Do the charges −1, −1.2 and 1.1 bind at masses 1, 1/2 and 4?

In the 3D continuum (ħ = 1), three particles with masses 1, 1/2 and 4 and charges −1, −1.2 and 1.1 have
H = p₁²/2 + p₂² + p₃²/8 + 1.2/r₁₂ − 1.1/r₁₃ − 1.32/r₂₃.
E is the bottom of the spectrum at zero total momentum.

Final and intermediate bounds are rounded outwards (lower ones down, upper ones up), with their coefficients rounded in the safe direction and the masses around a fixed centre up. Percentages come from the printed numbers.

1. The threshold. The atom 13 has reduced mass 0.8 and energy −0.484 and the atom 23 has reduced mass 4/9 and energy −0.3872, so binding means E < −0.484. Far away, particle 2 feels −0.12/r, which guarantees some binding but not how much.

2. One exponential. Any state's mean energy bounds E from above. Put r₁₂ = x + y, r₁₃ = x + z, r₂₃ = y + z, with volume r₁₂r₁₃r₂₃ dx dy dz. For the weight exp(−αx − βy − γz), let Π = αβγ. In units of 1/Π³, the overlap (the integral of 1) is 2(α + β + γ)(αβ + αγ + βγ) − 4Π, and the integral of 1/r₁₂ is 2α²β² + (α + β + γ)Π. By parts, ψ = e^(−F) has ⟨p²⟩ = ⟨∇²F⟩/2. Between two exponentials with exponents a, b and a′, b′ at a particle, its p² gives (a + b)(a′ + b′) − (ab′ + a′b)(1 − cos θ), with θ the angle there, and the integral of 1 − cos θ₁ is 4α²(β + γ). Take ψ = exp(−5r₁₃ − r₂₃/2).
ψ² has (α, β, γ) = (10, 1, 11), Π = 110 and overlap 2·22·131 − 4·110 = 5324. 1/r₁₂ gives 2·10² + 2420 = 2620, 1/r₁₃ gives 2·110² + 2420 = 26620 and 1/r₂₃ gives 2·11² + 2420 = 2662.
Then p₁² gives 5·26620 = 133100, p₂² gives (1/2)·2662 = 1331 and p₃² gives 5·26620 + (1/2)·2662 = 134431. The kinetic energy is (1/2)·133100 + 1331 + (1/8)·134431 = 677479/8 and the net attraction is −1.2·2620 + 1.1·26620 + 1.32·2662 = 29651.84.
Multiplying the exponents by λ gives ⟨H⟩ ≤ 15.9063λ² − 5.56946λ. At λ ≈ 0.1751, E ≤ −5.56946²/(4·15.9063) ≤ −0.48752. That is 0.73% below −0.484.

3. Two exponentials. Take ψ = φ + χ, with φ = exp(−7r₁₃ − r₂₃) and χ = exp(2r₁₂ − 6r₁₃ − 6r₂₃).
φ² has (α, β, γ) = (14, 2, 16), Π = 448 and overlap 2·32·284 − 4·448 = 16384. 1/r₁₂ gives 2·28² + 14336 = 15904, 1/r₁₃ gives 2·224² + 14336 = 114688 and 1/r₂₃ gives 2·32² + 14336 = 16384.
Then p₁² gives 7·114688 = 802816, p₂² gives 16384 and p₃² gives 7·114688 + 16384 = 819200. The kinetic energy is (1/2)·802816 + 16384 + (1/8)·819200 = 520192 and the net attraction is −1.2·15904 + 1.1·114688 + 1.32·16384 = 128698.88.
φχ has (α, β, γ) = (11, 5, 20), Π = 1100 and overlap 2·36·375 − 4·1100 = 22600. 1/r₁₂ gives 2·55² + 39600 = 45650, 1/r₁₃ gives 2·220² + 39600 = 136400 and 1/r₂₃ gives 2·100² + 39600 = 59600. The three 1 − cos θ give 12100, 3100 and 25600.
Then p₁² gives 28·22600 + 14·12100 = 802200, p₂² gives 4·22600 + 2·3100 = 96600 and p₃² gives 96·22600 − 48·25600 = 940800. The kinetic energy is (1/2)·802200 + 96600 + (1/8)·940800 = 615300 and the net attraction is −1.2·45650 + 1.1·136400 + 1.32·59600 = 173932.
χ² has (α, β, γ) = (8, 8, 24), Π = 1536 and overlap 2·40·448 − 4·1536 = 29696. 1/r₁₂ gives 2·64² + 61440 = 69632, 1/r₁₃ gives 2·192² + 61440 = 135168 and 1/r₂₃ gives 2·192² + 61440 = 135168.
Then p₁² gives −2·69632 + 6·135168 = 671744, p₂² gives −2·69632 + 6·135168 = 671744 and p₃² gives 6·135168 + 6·135168 = 1622016. The kinetic energy is (1/2)·671744 + 671744 + (1/8)·1622016 = 1210368 and the net attraction is −1.2·69632 + 1.1·135168 + 1.32·135168 = 243548.16.
Relative to φ², the other two have the weights 2·(112/275)³ ≈ 0.1351095 and (7/24)³ ≈ 0.02481192. The sums are about 20174.29 for the norm, 633356.4 for the kinetic energy and 158241.6 for the attraction.
Multiplying the exponents by λ gives ⟨H⟩ ≤ 31.3943λ² − 7.84372λ. At λ ≈ 0.1249, E ≤ −7.84372²/(4·31.3943) ≤ −0.48992.

4. Bazley's lower bound. Since p₃² = (p₁ + p₂)² = 0.58p₁² − 29p₂²/21 + (50/21)(0.42p₁ + p₂)², the kinetic energy is at least that of masses 0.874 and 0.605 around a fixed centre. Without 1.2/r₁₂ the ground state is exp(−0.9614r₁₃ − 0.7986r₂₃), at −0.52877 − 0.527076 = −1.055846, and the next level is 0.395307 higher. The bare ground state has ⟨r₁₂⟩ = 3/1.9228 + 3/1.5972 − (3·0.9614² + 7·0.9614·0.7986 + 3·0.7986²)/(2·1.76³) ≤ 2.516, so by Cauchy–Schwarz 1.2/r₁₂ is at least 1.2/2.516 times its projector. That lifts this one state and leaves the next level where it is.
E ≥ −1.055846 + min(1.2/2.516, 0.395307) ≥ −0.66054.

Result: −0.66054 ≤ E ≤ −0.48992. The system is bound by at least 0.48992 − 0.484 = 0.00592, or about 1.2% of the atom's binding energy. A large basis gives −0.49186 (uncertified), so the proof finds about 75% of the binding.
Step 3's state has ⟨1/r₁₂⟩ ≤ 0.148, ⟨1/r₁₃⟩ ≈ 0.845 and ⟨1/r₂₃⟩ ≈ 0.172. So it stays below −0.484 while the coefficient of 1/r₁₂ is under 1.2 + 0.00592/0.148 = 1.24.

Second case. Three particles with masses 1, 1/2 and 4 and charges −1, −1 and 1.2 have
H = p₁²/2 + p₂² + p₃²/8 + 1/r₁₂ − 1.2/r₁₃ − 1.2/r₂₃.

1. The threshold. The atom 13 has reduced mass 0.8 and energy −0.576 and the atom 23 has reduced mass 4/9 and energy −0.32, so binding means E < −0.576. Far away, particle 2 feels −1/(5r), which guarantees some binding but not how much.

2. One exponential. Take ψ = exp(−7r₁₃/2 − r₂₃/2).
ψ² has (α, β, γ) = (7, 1, 8), Π = 56 and overlap 2·16·71 − 4·56 = 2048. 1/r₁₂ gives 2·7² + 896 = 994, 1/r₁₃ gives 2·56² + 896 = 7168 and 1/r₂₃ gives 2·8² + 896 = 1024.
Then p₁² gives (7/2)·7168 = 25088, p₂² gives (1/2)·1024 = 512 and p₃² gives (7/2)·7168 + (1/2)·1024 = 25600. The kinetic energy is (1/2)·25088 + 512 + (1/8)·25600 = 16256 and the net attraction is −994 + 1.2·7168 + 1.2·1024 = 8836.4.
Multiplying the exponents by λ gives ⟨H⟩ ≤ 7.9375λ² − 4.31464λ. At λ ≈ 0.2718, E ≤ −4.31464²/(4·7.9375) ≤ −0.58633. That is 1.8% below −0.576.

3. Two exponentials. Take ψ = φ + χ/2, with φ = exp(−7r₁₃ − r₂₃) and χ = exp(2r₁₂ − 6r₁₃ − 6r₂₃).
φ² has (α, β, γ) = (14, 2, 16), Π = 448 and overlap 2·32·284 − 4·448 = 16384. 1/r₁₂ gives 2·28² + 14336 = 15904, 1/r₁₃ gives 2·224² + 14336 = 114688 and 1/r₂₃ gives 2·32² + 14336 = 16384.
Then p₁² gives 7·114688 = 802816, p₂² gives 16384 and p₃² gives 7·114688 + 16384 = 819200. The kinetic energy is (1/2)·802816 + 16384 + (1/8)·819200 = 520192 and the net attraction is −15904 + 1.2·114688 + 1.2·16384 = 141382.4.
φχ has (α, β, γ) = (11, 5, 20), Π = 1100 and overlap 2·36·375 − 4·1100 = 22600. 1/r₁₂ gives 2·55² + 39600 = 45650, 1/r₁₃ gives 2·220² + 39600 = 136400 and 1/r₂₃ gives 2·100² + 39600 = 59600. The three 1 − cos θ give 12100, 3100 and 25600.
Then p₁² gives 28·22600 + 14·12100 = 802200, p₂² gives 4·22600 + 2·3100 = 96600 and p₃² gives 96·22600 − 48·25600 = 940800. The kinetic energy is (1/2)·802200 + 96600 + (1/8)·940800 = 615300 and the net attraction is −45650 + 1.2·136400 + 1.2·59600 = 189550.
χ² has (α, β, γ) = (8, 8, 24), Π = 1536 and overlap 2·40·448 − 4·1536 = 29696. 1/r₁₂ gives 2·64² + 61440 = 69632, 1/r₁₃ gives 2·192² + 61440 = 135168 and 1/r₂₃ gives 2·192² + 61440 = 135168.
Then p₁² gives −2·69632 + 6·135168 = 671744, p₂² gives −2·69632 + 6·135168 = 671744 and p₃² gives 6·135168 + 6·135168 = 1622016. The kinetic energy is (1/2)·671744 + 671744 + (1/8)·1622016 = 1210368 and the net attraction is −69632 + 1.2·135168 + 1.2·135168 = 254771.2.
Relative to φ², the other two have the weights (112/275)³ ≈ 0.06755476 and (1/4)·(7/24)³ ≈ 0.006202980. The sums are about 18094.94 for the norm, 569266.3 for the kinetic energy and 155767.7 for the attraction.
Multiplying the exponents by λ gives ⟨H⟩ ≤ 31.4600λ² − 8.60835λ. At λ ≈ 0.1368, E ≤ −8.60835²/(4·31.4600) ≤ −0.58887.

4. Bazley's lower bound. Since p₃² = (p₁ + p₂)² = 5p₁²/8 − 5p₂²/3 + (8/3)((3/8)p₁ + p₂)², the kinetic energy is at least that of masses 0.865 and 0.632 around a fixed centre. Without 1/r₁₂ the ground state is exp(−1.038r₁₃ − 0.7584r₂₃), at −0.6228 − 0.45504 = −1.07784, and the next level is 0.34128 higher. The bare ground state has ⟨r₁₂⟩ = 3/2.076 + 3/1.5168 − (3·1.038² + 7·1.038·0.7584 + 3·0.7584²)/(2·1.7964³) ≤ 2.521, so by Cauchy–Schwarz 1/r₁₂ is at least 1/2.521 times its projector.
E ≥ −1.07784 + min(1/2.521, 0.34128) = −0.73656.

Result: −0.73656 ≤ E ≤ −0.58887. The system is bound by at least 0.58887 − 0.576 = 0.01287, or about 2.2% of the atom's binding energy. A large basis gives −0.58996 (uncertified), so the proof finds about 92% of the binding.
Step 3's state has ⟨1/r₁₂⟩ ≤ 0.147, ⟨1/r₁₃⟩ ≈ 0.943 and ⟨1/r₂₃⟩ ≈ 0.161. So it stays below −0.576 while the coefficient of 1/r₁₂ is under 1 + 0.01287/0.147 ≥ 1.087.